Raising a lower bound a few Pauli strings at a time: 4 electrons in 4 orbitals of vinyllithium with its Li–C2–C3–H5 dihedral at 85°

Vinyllithium (C₂H₃Li, SMILES [Li]C=C, with its heavy atoms numbered from the left), turned about its C2–C3 bond so that the dihedral Li–C2–C3–H5 is 85° (from 0°). Bond lengths in Å: Li–C2 1.88; C2–C3 1.33. We keep 4 electrons in 4 localized RHF/6-31G orbitals, and freeze the other 14. Filled in the mean field: 1 = sp(Li) + sp(C2), 2 = π(C2–C3). Empty: 3 = σ*(Li–C2), 4 = π*(C2–C3).

We keep only the states in which each of the orbital pairs (1, 3) and (2, 4) holds one up and one down electron. Each electron is then a qubit, which is 0 in the first orbital of its pair and 1 in the second. Qubits 1 and 2 are the pairs' up electrons, and 3 and 4 their down electrons. Leaving out states can only raise the energy, so a lower bound for these qubits is not one for the whole active space. In Pauli strings, with rounded coefficients in millihartree and without its constant or any very small terms, H is defined as the average of this sum and its image under the exchange of qubits 1 ↔ 3 and 2 ↔ 4:
34 X1 − 366 Z1 − 88 X2 − 301 Z2 − 51 X1X2 + 14 X1Z2 + 4 Y1Y2 + 39 Z1X2 − 12 Z1Z2 + 55 X1X3 − 69 X1Z3 + 39 Z1Z3 − 63 X1X4 + 22 X1Z4 + 55 Z1X4 − 16 Z1Z4 + 128 X2X4 − 7 X2Z4 + 9 Z2Z4

E₀ is the lowest eigenvalue of this H. Its energy is linear in the moments, the expectation values of Pauli strings. As H is real, we can take the state to be real, so that strings with an odd number of Y's have moment zero. We also average the state over the exchange, so that a string and its image have the same moment. Minimizing ⟨H⟩ over all values of the moments that meet a chosen set of necessary conditions is a semidefinite program, and gives a lower bound (the moment or sum-of-squares hierarchy, or bootstrap).

The conditions that we impose are:
- Box bounds: every moment is within ±1.
- The square O†O has ⟨O†O⟩ ≥ 0 for every real combination O of the operators in a chosen basis, so that their moment matrix ⟨A†B⟩ is positive semidefinite. The basis can hold 1 and any string on one or two qubits, times i if it has an odd number of Y's. Products follow from X² = Y² = Z² = 1, XY = iZ, YZ = iX and ZX = iY. A moment enters the program when it first appears in H or in a condition, so a larger basis can bring new unknowns. So we test a candidate on the known part of its matrix, leaving out the operators whose products with it are new moments.

This H is small enough to diagonalize, so we do that first. To make a trial state, we take the main kets of the exact lowest state, and optimize and round their amplitudes. This trial state, which we don't normalize, gives an upper bound. Its kets give the qubits in order, with Z = 1 on 0 and Z = −1 on 1.
ψ = 100|0000⟩ − 18|0101⟩ − 7|1010⟩ + 4|0110⟩ + 4|1001⟩ + 2|1000⟩ + 2|1100⟩ + 2|0010⟩ + 2|0011⟩ + 2|1111⟩ − |1101⟩ − |0111⟩
Its energy is U ≈ −677.743, and its correlation energy, counted from its first ket, is 31. By the gap we mean U minus the lower bound, and by a gain or loss a rise or fall of the lower bound. We also use E₀ to judge our progress and decide when to stop.

We start with these operators in the basis:
Basis: 1
The bound is then −1372.

At each step we look for single operators or small groups that would rule out the current minimizer, and shortlist them, mainly by cheap estimates that use ψ. We try each candidate by solving again, and keep the one that raises the bound most per operator. Those that we show or work through are picked afterwards: the winner, and a sample that favours large gains and violations. Choices are made before rounding, and ties or very near ties are broken arbitrarily. Gains, losses and computed bounds follow from the rounded gaps, so a very small gain or loss shows as zero. Moments, matrix entries, weights and other diagnostics are each rounded from unrounded values, so they can disagree in the last digits, or show as zero when small. Numbers are computed in floating point unless they are called proved. Proved bounds are rounded outwards, and the windows between them come from the printed numbers, as do percentages. By the minimizer we mean the optimal moments, taken near their analytic centre if they aren't unique.

The dual solution is a certificate: it writes ⟨H⟩ as the bound plus nonnegative terms, such as weighted squares. A term's slack is its value in ψ, so the slacks add up to the gap and show where the bound, or ψ, falls short. In a tight certificate, an operator's square can therefore have a large weight only if the operator nearly annihilates ψ. A certificate's split into squares isn't unique, so squares that we quote in different places can come from different splits. In tables, O combines the new operators, and perhaps some already in the basis, so that its square has a negative average at the minimizer.

Step 1. The gap is 694. We try 23 candidates, and show 8.
Terms with most slack, taking at most one from each block: 88(1 − ⟨X2⟩) has 88; 128(1 + ⟨X2X4⟩) has 84.
The off-diagonal moments that lower the minimizer's energy most, relative to ψ, are ⟨X2⟩ = 1 (0.00 in ψ; coefficient −88 in ⟨H⟩, counting every term with this moment), ⟨X2X4⟩ = −1 (−0.35 in ψ; coefficient 128 in ⟨H⟩), ⟨X1Z3⟩ = 1 (0.04 in ψ; coefficient −69 in ⟨H⟩) and ⟨X1X4⟩ = 1 (0.07 in ψ; coefficient −63 in ⟨H⟩).
add | O | ⟨O†O⟩ | in ψ | gain
X1, X2, Z3 | X1 − X2 − Z3 + 1 | −8.0 | 2.0 | 178
X1, X1X2, X1Z3 | X1 − X1X2 − X1Z3 + 1 | −8.0 | 2.0 | 178
X1, X1X2, X1X4 | X1 − X1X2 − X1X4 + 1 | −8.0 | 3.2 | 199
Z1, X3, X4 | Z1 − X3 + X4 − 1 | −8.0 | 2.0 | 178
X2, X3, X4 | X2 − X3 + X4 − 1 | −8.0 | 3.2 | 199
X2, X1X2, X2X4 | X2 + X1X2 − X2X4 − 1 | −8.0 | 3.2 | 199
X3, X2X3, X3X4 | X3 − X2X3 − X3X4 + 1 | −8.0 | 3.2 | 199
Z3, Z1Z3, X2Z3 | Z3 − Z1Z3 − X2Z3 − 1 | −8.0 | 2.0 | 248
We keep Z3, Z1Z3 and X2Z3. To see why Z3 and the constant go together, note that Z3|0000⟩ = |0000⟩. So this ket of ψ is annihilated by Z3 − 1. Its square averages to 0.030 in ψ, against 1.0 for Z3 alone. The new certificate has Z3 in the square of Z3 − 0.44 Z1Z3 − 0.26 X2Z3 − 0.62, with weight 171, and its cross terms with Z3 supply all of the coefficient −88 of ⟨X2⟩ in ⟨H⟩.

Step 2. The gap is 446. We try 45 candidates, and show 10.
Terms with most slack: 128(1 + ⟨X2X4⟩) has 84; 69(1 − ⟨X1Z3⟩) has 66; 63(1 − ⟨X1X4⟩) has 59.
(a) The minimizer has ⟨X1X2⟩ = 1 (0.02 in ψ; coefficient −51 in ⟨H⟩), ⟨X1X4⟩ = 1 (0.07 in ψ; coefficient −63 in ⟨H⟩), ⟨X1X3⟩ = −1 (−0.14 in ψ; coefficient 55 in ⟨H⟩) and ⟨X2X4⟩ = −1. For O = iY3 + X1Z3 − X2Z3 − Z3X4,
⟨O†O⟩ = 4 + 2⟨X1X3⟩ − 4⟨X1X4⟩ − 4⟨X1X2⟩ + 2⟨X2X4⟩ = 4.00 − 2.00 − 4.00 − 4.00 − 2.00 = −8.00, against 2.7 in ψ.
Adding iY3, X1Z3 and Z3X4 would constrain ⟨X2X4⟩, ⟨X1Z3⟩, ⟨X1X4⟩, ⟨X1X2⟩ and 2 more, whose box-bound terms have slack 84 + 66 + 59 + 50 + 83 = 342. They gain 201, and separately they gain 89, 100 and 11.
(b) The minimizer has ⟨X1⟩ = −1 (0.04 in ψ; coefficient 34 in ⟨H⟩), ⟨X1Z3⟩ = 1 (0.04 in ψ; coefficient −69 in ⟨H⟩) and ⟨Z1⟩ = 0.97. For O = Z3 + X1Z3 − 1,
⟨O†O⟩ = 3 + 2⟨X1⟩ − 2⟨Z1⟩ − 2⟨X1Z3⟩ = 3.00 − 2.00 − 1.94 − 2.00 = −2.94, against 1.0 in ψ.
Adding X1Z3 would constrain ⟨X1Z3⟩, ⟨X1X2⟩ and ⟨X1⟩, whose box-bound terms have slack 66 + 50 + 35 = 151. It gains 100.
Gains from other candidates: iY3 → 89; iY3 and X1Z3 → 175; X1X2 → 48; Z1Z2 → 1; Y1Y3 → 44; X1Z4 → 17; Z2X3 → 18; Y3Y4 → 4.
We keep X1Z3.

Step 3. The gap is 346. We try 48 candidates, and show 10.
Off the diagonal, the energy is lowered most by ⟨X2X4⟩ = −1 (−0.35 in ψ; coefficient 128 in ⟨H⟩), ⟨X1X4⟩ = 1 (0.07 in ψ; coefficient −63 in ⟨H⟩) and ⟨X1X2⟩ = 1.00 (0.02 in ψ; coefficient −51 in ⟨H⟩).
The minimizer has ⟨Z1X4⟩ = 0.66 (0.00 in ψ; coefficient 55 in ⟨H⟩), ⟨X1Z3⟩ = 0.63 (0.04 in ψ; coefficient −69 in ⟨H⟩), ⟨Z1X2⟩ = 0.03 and ⟨Z1Z3⟩ = 0.77. For O = Z1Z3 + 0.8 X1Z3 + 0.8 Z1X4 − 1.6,
⟨O†O⟩ = 4.84 + 1.6⟨Z1X2⟩ − 3.2⟨Z1Z3⟩ − 2.56⟨X1Z3⟩ − 2.56⟨Z1X4⟩ = 4.84 + 0.05 − 2.46 − 1.61 − 1.69 = −0.87, against 1.6 in ψ.
Adding Z1X4 would bring in the new moments ⟨Z1X2Z3⟩ and ⟨Z1X2Z3X4⟩. It gains 3.
Other candidates:
add | O | ⟨O†O⟩ | in ψ | gain
X2 | X2 − Z3 − X2Z3 + 1 | −0.94 | 0.069 | 2
iY3 | iY3 + X1Z3 − X2Z3 | −3.0 | 2.5 | 75
iY3, Z2Z3, Z3Z4 | iY3 + X1Z3 + Z2Z3 + Z3Z4 | −8.0 | 6.0 | 151
iY3, Z3Z4 | iY3 + X1Z3 − X2Z3 + Z3Z4 | −8.0 | 3.7 | 128
iY2Z3 | X2Z3 − 0.7 X1Z3 + 0.7 iY2Z3 | −0.82 | 0.65 | 43
X2X4 | X2X4 − 0.7 X2Z3 + 1.2 | −0.61 | 2.1 | 2
iY3Z4 | Z3 + 0.7 iY3Z4 − 0.7 | −0.74 | 0.65 | 9
Z3X4 | X1Z3 − X2Z3 − Z3X4 | −3.0 | 2.1 | 90
Z3Z4 | X1Z3 − X2Z3 + Z3Z4 | −3.0 | 3.0 | 34
We keep Z3X4.

Step 4. The gap is 255.7. We try 50 candidates, and show 9.
Terms with most slack: the square of Z3X4 + 0.89 X2Z3 − 0.46 X1Z3 + 0.61 + … with weight 73 has 95; 55(1 + ⟨X1X3⟩) has 47; 22(1 + ⟨X1Z4⟩) has 23.
Off the diagonal, the energy is lowered most by ⟨X2X4⟩ = −0.98 (−0.35 in ψ; coefficient 128 in ⟨H⟩), ⟨X1X4⟩ = 0.95 (0.07 in ψ; coefficient −63 in ⟨H⟩), ⟨X1X3⟩ = −1 (−0.14 in ψ; coefficient 55 in ⟨H⟩) and ⟨X1Z3⟩ = 0.72 (0.04 in ψ; coefficient −69 in ⟨H⟩).
The minimizer has ⟨X1Z2⟩ = −1 (0.03 in ψ; coefficient 14 in ⟨H⟩), ⟨X2Z4⟩ = 1 (0.00 in ψ; coefficient −7 in ⟨H⟩) and ⟨X1X4⟩ = 0.95 (0.07 in ψ; coefficient −63 in ⟨H⟩). For O = X1Z3 + Z2Z3 − Z3X4,
⟨O†O⟩ = 3 + 2⟨X1Z2⟩ − 2⟨X1X4⟩ − 2⟨X2Z4⟩ = 3.00 − 2.00 − 1.90 − 2.00 = −2.90, against 2.9 in ψ.
Adding Z2Z3 would constrain ⟨Z2⟩, ⟨X1Z2⟩, ⟨X2Z4⟩, ⟨Z1Z4⟩ and ⟨Z1Z2⟩, whose box-bound terms have slack 20 + 14 + 7 + 1 + 1 = 43. It gains 28.4.
Other candidates:
add | O | ⟨O†O⟩ | in ψ | gain
iY3 | iY3 + X1Z3 − 0.6 Z3 | −0.58 | 2.0 | 10.9
iY1Z3 | X1Z3 + 0.7 iY1Z3 − 0.7 Z3X4 | −0.64 | 0.50 | 34.4
iY2Z3 | X2Z3 + 0.7 iY2Z3 + 0.7 Z3X4 | −0.80 | 0.19 | 93.7
X2Z4 | X2Z4 − 0.8 X2Z3 − 0.8 | −1.3 | 0.80 | 10.3
X3X4 | Z3 − X3X4 − 1.4 | −1.1 | 1.3 | 15.1
iY3Z4 | Z3 + 0.7 iY3Z4 − 0.7 | −0.71 | 0.65 | 12.7
iZ3Y4 | Z3X4 + 0.7 X2Z3 + 0.7 iZ3Y4 | −0.80 | 0.19 | 107.0
Z3Z4 | Z3Z4 + 0.9 X1Z3 − 0.9 | −2.1 | 0.95 | 36.8
We keep iZ3Y4. Note that iZ3Y4|0000⟩ = −Z3X4|0000⟩. So this ket of ψ is annihilated by iZ3Y4 + Z3X4. Its square averages to 0.13 in ψ, against 1.0 for iZ3Y4 alone. The new certificate has iZ3Y4 in the square of Z3X4 + 0.96 iZ3Y4 + 0.41 X2Z3 + 0.21 + …, with weight 156.

Step 5. The gap is 148.7. We try 45 candidates, and show 11.
Terms with most slack: 55(1 + ⟨X1X3⟩) has 47; the square of Z3 − 0.98 X2Z3 + 0.98 X1Z3 − 1.71 + … with weight 22 has 28.
(a) The minimizer has ⟨X1X3⟩ = −1 (−0.14 in ψ; coefficient 55 in ⟨H⟩) and ⟨Z1⟩ = 0.96. For O = Z3 + 0.7 iX1Y3 − 0.7,
⟨O†O⟩ = 1.98 + 1.4⟨X1X3⟩ − 1.4⟨Z1⟩ = 1.98 − 1.40 − 1.34 = −0.76, against 0.41 in ψ.
Adding iX1Y3 would bring in the new moment ⟨X1X2X3⟩, and constrain ⟨X1X3⟩, whose box-bound term has slack 47. It gains 50.3.
(b) The minimizer has ⟨X1Z4⟩ = −1 (0.03 in ψ; coefficient 22 in ⟨H⟩), ⟨X2Z4⟩ = 1 (0.00 in ψ; coefficient −7 in ⟨H⟩) and ⟨X1X2⟩ = 0.73 (0.02 in ψ; coefficient −51 in ⟨H⟩). For O = Z3Z4 + 0.9 X1Z3 − 0.9 X2Z3,
⟨O†O⟩ = 2.62 + 1.8⟨X1Z4⟩ − 1.8⟨X2Z4⟩ − 1.62⟨X1X2⟩ = 2.62 − 1.80 − 1.80 − 1.18 = −2.16, against 2.6 in ψ.
Adding Z3Z4 would constrain ⟨X1Z4⟩, ⟨X2Z4⟩, ⟨Z1Z4⟩ and ⟨Z1Z2⟩, whose box-bound terms have slack 23 + 7 + 1 + 1 = 32. It gains 28.4.
Gains from other candidates: Y1Y2 → 3.8; Z1Z2 → 1.0; X1X3 → 46.9; Y1Y3 → 47.4; iY1Z3 → 25.5; X1Z4 → 22.9; Y2Y3 → 10.0; Z2Z3 and Z3Z4 → 61.8; Y3Y4 → 19.1.
We keep iX1Y3. The new certificate has iX1Y3 in the square of Z3 − 0.52 Z1Z3 + 0.17 iX1Y3 − 0.5 + …, with weight 162, and its cross terms with iX1Y3 supply all of the coefficient 55 of ⟨X1X3⟩ in ⟨H⟩.

Step 6. The gap is 98.4. We try 45 candidates, and show 12.
(a) The minimizer has ⟨Z2Z4⟩ = −1 (0.99 in ψ), ⟨X1Z2⟩ = −1 (0.03 in ψ; coefficient 14 in ⟨H⟩), ⟨X1Z4⟩ = −1 (0.03 in ψ; coefficient 22 in ⟨H⟩), ⟨Z1Z2⟩ = 1, ⟨X1Z3⟩ = 0.33 and ⟨Z1Z4⟩ = 1. For O = Z2Z3 + Z3Z4 + 0.8 X1Z3 − 0.8,
⟨O†O⟩ = 3.28 + 2⟨Z2Z4⟩ + 1.6⟨X1Z2⟩ − 1.6⟨Z1Z4⟩ + 1.6⟨X1Z4⟩ − 1.6⟨Z1Z2⟩ − 1.28⟨X1Z3⟩ = 3.28 (diagonal) − 8.82 (cross terms) = −5.54, against 2.4 in ψ.
Adding Z2Z3 and Z3Z4 would bring in the new moment ⟨X1Z2X3⟩, and constrain ⟨X1Z4⟩, ⟨Z2Z4⟩, ⟨X1Z2⟩, ⟨X2Z4⟩ and 2 more, whose box-bound terms have slack 23 + 18 + 14 + 7 + 2 = 64. They gain 62.5, and separately they gain 22.0 and 28.6.
(b) The minimizer has ⟨X1X2⟩ = 0.71 (0.02 in ψ; coefficient −51 in ⟨H⟩). For O = X2Z3 + 0.8 Y2Y3 − 0.6 X1Z3,
⟨O†O⟩ = 2 + 1.6⟨X1Z4⟩ − 1.2⟨X1X2⟩ = 2.00 − 1.60 − 0.85 = −0.45, against 2.0 in ψ.
Adding Y2Y3 would bring in the new moments ⟨Y1Y4⟩ and ⟨X1Y2Y4⟩, and constrain ⟨X1Z4⟩, whose box-bound term has slack 23. It gains 10.0.
Gains from other candidates: X3 and iZ2Y3 → 38.5; iY3, Z2Z3 and Z3Z4 → 77.1; X1Z2 → 24.3; X1Z2 and X1Z4 → 54.1; iZ1Y3 and iZ2Y3 → 33.6; X1Z4 → 23.0; Z1Z4 → 1.1; Z2X3 → 16.3; iZ2Y3 → 23.5; Z3Z4 → 28.6.
We keep Z2Z3 and Z3Z4. Note that Z2Z3|0000⟩ = |0000⟩. So this ket of ψ is annihilated by Z2Z3 − 1. Its square averages to 0.15 in ψ, against 1.0 for Z2Z3 alone. The new certificate has Z2Z3 in the square of Z3X4 + 0.96 iZ3Y4 + 0.82 Z2Z3 + 0.6 X1Z3 − 1.32 + …, with weight 14, and its cross terms with Z2Z3 supply all of the coefficient 14 of ⟨X1Z2⟩ in ⟨H⟩.

Step 7. The gap is 35.9. We try 40 candidates, and show 8.
(a) The minimizer has ⟨X1X2⟩ = 0.96 (0.02 in ψ; coefficient −51 in ⟨H⟩) and ⟨Z1⟩ = 0.99. For O = X1Z3 + 0.7 iY1Z3 − 0.7 X2Z3,
⟨O†O⟩ = 1.98 − 1.4⟨Z1⟩ − 1.4⟨X1X2⟩ = 1.98 − 1.39 − 1.34 = −0.75, against 0.57 in ψ.
Adding iY1Z3 would bring in the new moment ⟨Y1Y4⟩. It gains 22.5.
(b) The minimizer has ⟨Y1Y2⟩ = −1 (−0.06 in ψ; coefficient 4 in ⟨H⟩) and ⟨Z1Z3⟩ = 1.00. For O = Y1Y2 − Z1Z3 + 1.4,
⟨O†O⟩ = 3.96 + 2.8⟨Y1Y2⟩ − 2.8⟨Z1Z3⟩ = 3.96 − 2.80 − 2.80 = −1.64, against 1.0 in ψ.
Adding Y1Y2 would bring in 4 new moments. It gains 3.7.
Gains from other candidates: iY1 → 20.2; X4, iY4 and iY3Z4 → 14.9; iX2Y3 → 0.4; Y2Y3 → 0.5; X3X4 → 11.9; Y3Y4 → 11.2.
We keep iY1Z3. Note that iY1Z3|0000⟩ = −X1Z3|0000⟩. So this ket of ψ is annihilated by iY1Z3 + X1Z3. Its square averages to 0.030 in ψ, against 1.0 for iY1Z3 alone. The new certificate has iY1Z3 in the square of X1Z3 + 0.97 iY1Z3 − 0.25 X2Z3 − 0.42 + …, with weight 70.

Step 8. The gap is 13.39. We try 48 candidates, and show 8.
Terms with most slack: the square of X1Z3 + 0.88 iY1Z3 − 0.86 Z3X4 − 0.67 iZ3Y4 + … with weight 63 has 5.2; 4.0(1 + ⟨Y1Y2⟩) has 3.8.
(a) The minimizer has ⟨X1X2⟩ = 0.19 (0.02 in ψ; coefficient −51 in ⟨H⟩), ⟨X1X3⟩ = −0.24 (−0.14 in ψ; coefficient 55 in ⟨H⟩), ⟨Z1⟩ = 0.971 and ⟨X1X4⟩ = 0.06. For O = X1Z3 + iY1Z3 + 0.2 iY3 − 0.2 X2Z3,
⟨O†O⟩ = 2.08 − 2⟨Z1⟩ + 0.4⟨X1X3⟩ − 0.4⟨X1X2⟩ − 0.08⟨X1X4⟩ = 2.080 − 1.942 − 0.096 − 0.076 − 0.005 = −0.039, against 0.042 in ψ.
Adding iY3 gains 6.09.
(b) The minimizer has ⟨Y1Y2⟩ = −1 (−0.06 in ψ; coefficient 4 in ⟨H⟩) and ⟨Z1Z3⟩ = 1.00. For O = Y1Y2 − Z1Z3 + 1.4,
⟨O†O⟩ = 3.96 + 2.8⟨Y1Y2⟩ − 2.8⟨Z1Z3⟩ = 3.96 − 2.80 − 2.80 = −1.64, against 1.0 in ψ.
Adding Y1Y2 would bring in 4 new moments. It gains 3.68.
Gains from other candidates: X1X2 → 0.45; iY2X3 → 0.75; iY2Z3 → 4.13; iX3Y4 → 3.86; X3Z4 → 3.97; Y3Y4 → 4.10.
We keep iY3.

Step 9. The gap is 7.30. We try 46 candidates, and show 10.
Off the diagonal, the energy is lowered most by ⟨X2X4⟩ = −0.39 (−0.35 in ψ; coefficient 128 in ⟨H⟩), ⟨Y1Y2⟩ = −1 (−0.06 in ψ; coefficient 4 in ⟨H⟩), ⟨X2⟩ = 0.014 (0.001 in ψ; coefficient −88 in ⟨H⟩) and ⟨X1X3⟩ = −0.147 (−0.137 in ψ; coefficient 55 in ⟨H⟩).
add | O | ⟨O†O⟩ | in ψ | gain
X3 | X3 + 0.7 iY3 + 0.7 iZ3Y4 | −0.80 | 0.52 | 3.71
iY4 | iY4 + 0.7 iY3 − 0.7 iZ3Y4 | −0.80 | 0.52 | 3.37
Z4 | Z3 + Z4 − Z3Z4 − 1 | −0.10 | 0.014 | 0.06
Y1Y2 | Y1Y2 − Z1Z3 + 1.4 | −1.6 | 1.0 | 3.24
iX1Y4 | iX1Y3 + 0.9 Z3 + 0.9 iX1Y4 − 0.8 | −0.22 | 1.5 | 1.37
iY2Z3 | iY1Z3 + 0.7 X1Z3 + 0.7 iY2Z3 | −0.80 | 0.52 | 3.71
Z2X4 | Z3X4 − 0.9 Z2X4 + 0.4 X2Z3 | −0.058 | 0.027 | 0.07
iX3Y4 | Z3 − 0.7 iX3Y4 − 0.7 | −0.80 | 0.52 | 3.68
Y3Y4 | Z3 − Y3Y4 − 1.4 | −1.6 | 1.0 | 3.82
iY3Z4 | X1Z3 + iY1Z3 + 0.6 iY3 − 0.5 iY3Z4 | −0.040 | 0.042 | 0.16
We keep Y3Y4.

Step 10. The gap is 3.48. We try 34 candidates, and show 7.
add | O | ⟨O†O⟩ | in ψ | gain
iY2 | X2Z3 + 0.9 iY2 + 0.4 Z3X4 | −0.028 | 0.027 | 0.11
Z4 | Z3 + Z4 − Z3Z4 − 1 | −0.032 | 0.014 | 0.02
X1X3 | X1X3 + 0.9 iX1Y3 − 0.7 Z2Z3 − 0.5 Z3Z4 + 1.2 | −0.20 | 0.20 | 0.16
X2X3, Y2Y3, X3X4 | X2X3 + 0.9 Y2Y3 − 0.4 Z2Z3 + 0.4 X3X4 − 0.4 Z3Z4 + 0.7 | −0.078 | 0.077 | 0.81
iZ2Y3, iY3Z4 | iY3 + 0.8 X1Z3 + 0.8 iY1Z3 − 0.5 iZ2Y3 − 0.5 iY3Z4 | −0.13 | 0.13 | 0.19
X2X4 | Z2Z3 + 0.8 Z3Z4 − 0.6 X2X4 − 1.7 | −0.40 | 0.12 | 1.96
Z2Z4 | Z2Z3 − Z2Z4 + Z3Z4 − 1 | −0.53 | 0.58 | 1.02
We keep X2X4. The new certificate has X2X4 in the square of Z2Z3 + 0.78 Z3Z4 − 0.66 X2X4 − 1.86 + …, with weight 4.9.

Step 11. The gap is 1.519. We try 35 candidates, and show 7.
Off the diagonal, the energy is lowered most by ⟨X2X4⟩ = −0.357 (−0.346 in ψ; coefficient 128 in ⟨H⟩), ⟨X2⟩ = 0.016 (0.001 in ψ; coefficient −88 in ⟨H⟩), ⟨X1X4⟩ = 0.081 (0.069 in ψ; coefficient −63 in ⟨H⟩) and ⟨X1Z3⟩ = 0.053 (0.045 in ψ; coefficient −69 in ⟨H⟩).
add | O | ⟨O†O⟩ | in ψ | gain
X2 | X2Z3 + 0.9 Z3X4 + 0.8 iZ3Y4 − 0.7 X2 | −0.050 | 0.027 | 0.328
X2, X4 | X2 + X4 − X2Z3 − Z3X4 | −0.21 | 0.048 | 0.363
iY4 | iZ3Y4 + 0.83 Z3X4 + 0.3 X2Z3 − 0.23 iY4 − 0.09 X1Z3 − 0.07 iY3 | −0.0010 | 0.0026 | 0.024
X1X3 | X1X3 + iX1Y3 + 0.8 Z3 − 0.34 Z2Z3 − 0.3 Z3Z4 | −0.042 | 0.066 | 0.093
Y1Y3 | iX1Y3 − Y1Y3 + 0.8 Z3 − 0.34 Z2Z3 − 0.3 Z3Z4 | −0.042 | 0.066 | 0.091
iX2Y4 | X2X4 + 0.9 iX2Y4 − 0.8 Z3 + 1.1 | −0.063 | 0.035 | 0.174
X2Z4 | Z3X4 + 0.8 X2Z3 + 0.8 iZ3Y4 − 0.5 X2Z4 − 0.1 iY3 | −0.025 | 0.016 | 0.293
We keep X2.

Step 12. The gap is 1.191. We try 42 candidates, and show 6.
Terms with most slack: the square of Z3X4 + 0.89 iZ3Y4 − 0.59 Z3 − 0.42 X1Z3 + … with weight 110 has 0.66.
add | O | ⟨O†O⟩ | in ψ | gain
Y1Y3 | Y1Y3 − 0.9 iX1Y3 − 0.5 Z1Z3 + 0.4 Z3Z4 + 0.1 Y3Y4 | −0.023 | 0.022 | 0.154
X2X3 | Z3 − 0.3 Z1Z3 + 0.15 iX1Y3 + 0.06 X2X3 − 0.06 Y3Y4 − 0.7 | −0.0018 | 0.0033 | 0.171
X3X4 | Z3Z4 − 0.6 X3X4 − 0.6 Y3Y4 − 0.3 X2X4 − 1.1 | −0.045 | 0.030 | 0.103
iX3Y4 | Z3X4 + iZ3Y4 − 0.7 iX3Y4 + 0.7 Y3Y4 + 0.4 X2Z3 + 0.1 iY1Z3 | −0.025 | 0.024 | 0.013
iY3X4 | Z3Z4 + 0.5 iY3X4 − 0.5 Y3Y4 − 0.4 X2X4 − 1.1 | −0.011 | 0.028 | 0.065
iY3Z4 | X1Z3 + iY1Z3 + 0.5 iY3 − 0.4 iY3Z4 + 0.1 iZ3Y4 | −0.026 | 0.022 | 0.104
We keep X2X3.

Step 13. The gap is 1.020. We try 45 candidates, and show 6.
add | O | ⟨O†O⟩ | in ψ | gain
Z1 | Z1 − Z1Z3 + X2Z3 − 0.8 X2 + 0.6 Z3X4 + 0.6 iZ3Y4 | −0.044 | 0.048 | 0.037
iY2 | X2 − Z3 + Z1Z3 + 0.9 iY2 + 0.35 Z3X4 − 0.15 iX1Y3 | −0.011 | 0.023 | 0.103
Z2, Z4 | Z3 − 0.8 Z2 − 0.6 Z4 + 0.5 X2X4 + 0.14 iX1Y3 + 0.5 | −0.0091 | 0.010 | 0.105
X1X2 | (no short one found with round coefficients and a sizeable violation) | – | – | 0.229
Y1Y3 | Y1Y3 − 0.9 iX1Y3 − 0.5 Z1Z3 + 0.4 Z3Z4 + 0.1 Y3Y4 | −0.016 | 0.022 | 0.124
Z2X3 | X2 − X2Z3 + 0.9 Z1Z3 − 0.34 Z2X3 − 0.3 iY3 − 0.84 | −0.0076 | 0.033 | 0.014
We keep X1X2.

Step 14. The gap is 0.791. We try 40 candidates, and show 7.
Terms with most slack: the square of Z3X4 + 0.91 iZ3Y4 + 0.41 X2Z3 − 0.33 Z3 + … with weight 136 has 0.43.
add | O | ⟨O†O⟩ | in ψ | gain
X3 | Z3X4 + 0.9 iZ3Y4 − 0.86 iY3 − 0.8 X3 + 0.42 X2Z3 − 0.2 X1Z3 | −0.0039 | 0.0031 | 0.028
X3, X1X3, X1Z4 | iY3 + 0.95 X3 + 0.4 X1Z3 − 0.3 X1Z4 − 0.08 X2Z3 + 0.02 X1X3 | −0.0034 | 0.019 | 0.171
iY1X2 | Z3 − 0.9 X1X2 − 0.9 Z3Z4 − 0.8 iY1X2 + 0.4 X2X4 | −0.042 | 0.041 | 0.036
Y1Y3 | iX1Y3 − Y1Y3 + 0.4 Z3 − 0.3 Z2Z3 + 0.1 X2X3 − 0.1 Y3Y4 | −0.0092 | 0.014 | 0.119
iZ2Y3 | X1Z3 + iY1Z3 + 0.4 iY3 − 0.3 iZ2Y3 − 0.1 X2 + 0.1 iZ3Y4 | −0.0092 | 0.014 | 0.060
X2Z4 | X2Z4 − 0.9 X2 + 0.9 X1Z3 + 0.9 iY1Z3 + 0.4 iZ3Y4 | −0.058 | 0.035 | 0.017
iY3Z4 | X1Z3 + iY1Z3 + 0.4 iY3 − 0.3 iY3Z4 + 0.1 iZ3Y4 | −0.0080 | 0.014 | 0.059
We keep Y1Y3. Note that Y1Y3|0000⟩ = iX1Y3|0000⟩. So this ket of ψ is annihilated by Y1Y3 − iX1Y3. Its square averages to 0.030 in ψ, against 1.0 for Y1Y3 alone. The new certificate has Y1Y3 in the square of X1Z3 + iY1Z3 + 0.87 Y1Y3 − 0.83 iX1Y3 − 0.36 Z1Z3 + …, with weight 21, and its cross terms with Y1Y3 supply 13 of the coefficient 55 of ⟨X1X3⟩ in ⟨H⟩.

Step 15. The gap is 0.672. We try 37 candidates, and show 5.
add | O | ⟨O†O⟩ | in ψ | gain
Z1 | Z1 + 0.9 Z3 − 0.9 Z1Z3 + 0.27 iX1Y3 − 0.93 | −0.011 | 0.0035 | 0.079
iY1X2 | X1X2 + iY1X2 + 0.5 Z3Z4 − 0.3 X2X4 + 0.2 X2X3 − 0.6 | −0.0092 | 0.012 | 0.004
iX2Y4 | iX1Y3 − Y1Y3 − 0.9 iX2Y4 − 0.84 X2X4 − 0.2 Z3Z4 − 0.1 Y3Y4 | −0.025 | 0.016 | 0.050
X2Z4 | X1Z3 + iY1Z3 − 0.8 X2 + 0.8 X2Z4 + 0.4 iZ3Y4 + 0.1 iY3 | −0.023 | 0.016 | 0.031
X3X4 | (no short one found with round coefficients and a sizeable violation) | – | – | 0.103
We keep X3X4.

Step 16. The gap is 0.569. We try 42 candidates, and show 6.
add | O | ⟨O†O⟩ | in ψ | gain
X4, iY4 | X4 − 0.9 Z3 + 0.9 iY4 + 0.9 Z1Z3 + 0.36 X2 − 0.15 Y1Y3 | −0.010 | 0.017 | 0.086
Z4 | Z3 + 0.96 Z4 − 0.95 Z3Z4 − 0.1 Y3Y4 − 1 | −0.0064 | 0.0079 | 0.025
iY1X2 | X1X2 + iY1X2 + 0.8 X3X4 + 0.8 Y3Y4 + 0.4 X2X3 | −0.10 | 0.046 | 0.050
X1X4 | X3X4 + 0.9 Y3Y4 + 0.37 X2X3 + 0.19 X1X4 + 0.16 X1X2 − 0.1 X2X4 | −0.0037 | 0.024 | 0.047
iX2Y4 | iX1Y3 + iX2Y4 − 0.9 Y1Y3 + 0.9 X2X4 + 0.5 Z3Z4 | −0.12 | 0.021 | 0.065
X2Z4 | X2Z4 − 0.9 X2 + 0.9 X1Z3 + 0.9 iY1Z3 + 0.4 iZ3Y4 | −0.068 | 0.035 | 0.081
We keep X2Z4. The new certificate has X2Z4 in the square of Z3X4 + 0.99 iZ3Y4 + 0.38 X2Z3 + 0.15 X2Z4 + …, with weight 124.

With 19 operators added, the bound is −678.231 and the gap is 0.488. We stop here to keep the program small.

Putting every allowed operator into the basis would leave a gap of 0.196.

To see which of the first 15 choices still matter, we take each out of the final basis in turn:
operators | gain when added | loss if removed now
Z3, Z1Z3, X2Z3 | 248 | 181.3
X1Z3 | 100 | 13.31
Z3X4 | 90 | 19.11
iZ3Y4 | 107.0 | 17.64
iX1Y3 | 50.3 | 2.413
Z2Z3, Z3Z4 | 62.5 | 22.06
iY1Z3 | 22.5 | 7.90
iY3 | 6.09 | 1.342
Y3Y4 | 3.82 | 0.579
X2X4 | 1.96 | 1.865
X2 | 0.328 | 0.239
X2X3 | 0.171 | 0.292
X1X2 | 0.229 | 0.134
Y1Y3 | 0.119 | 0.268
X3X4 | 0.103 | 0.153

The sum-of-squares certificate for the conditions that we chose, rounded to rational numbers and verified in exact arithmetic, proves E₀ ≥ −678.232. These are some of its main squares:
weight | operator | slack
138 | Z3X4 + 0.97 iZ3Y4 + 0.4 X2Z3 − 0.17 X1Z3 + … | 0.257
110 | Z3 + 0.37 iY1Z3 + 0.36 X1Z3 − 0.62 + … | 0.068
39 | iY1Z3 + X1Z3 + 0.27 Z3Z4 − 0.2 X3X4 + … | 0.081
20 | Y1Y3 − 0.98 iX1Y3 − 0.31 Z1Z3 + 0.21 Y3Y4 + … | 0.028
6.4 | Z2Z3 + 0.72 Z3Z4 − 0.62 X2X4 − 1.76 + … | 0.054

With the trial state, we have proved −678.232 ≤ E₀ ≤ −677.743, a window of 0.489, or 1.6% of ψ's correlation energy. Our earlier diagonalization gave E₀ ≈ −677.939, so the lower bound is off by 0.293 and the upper by 0.196.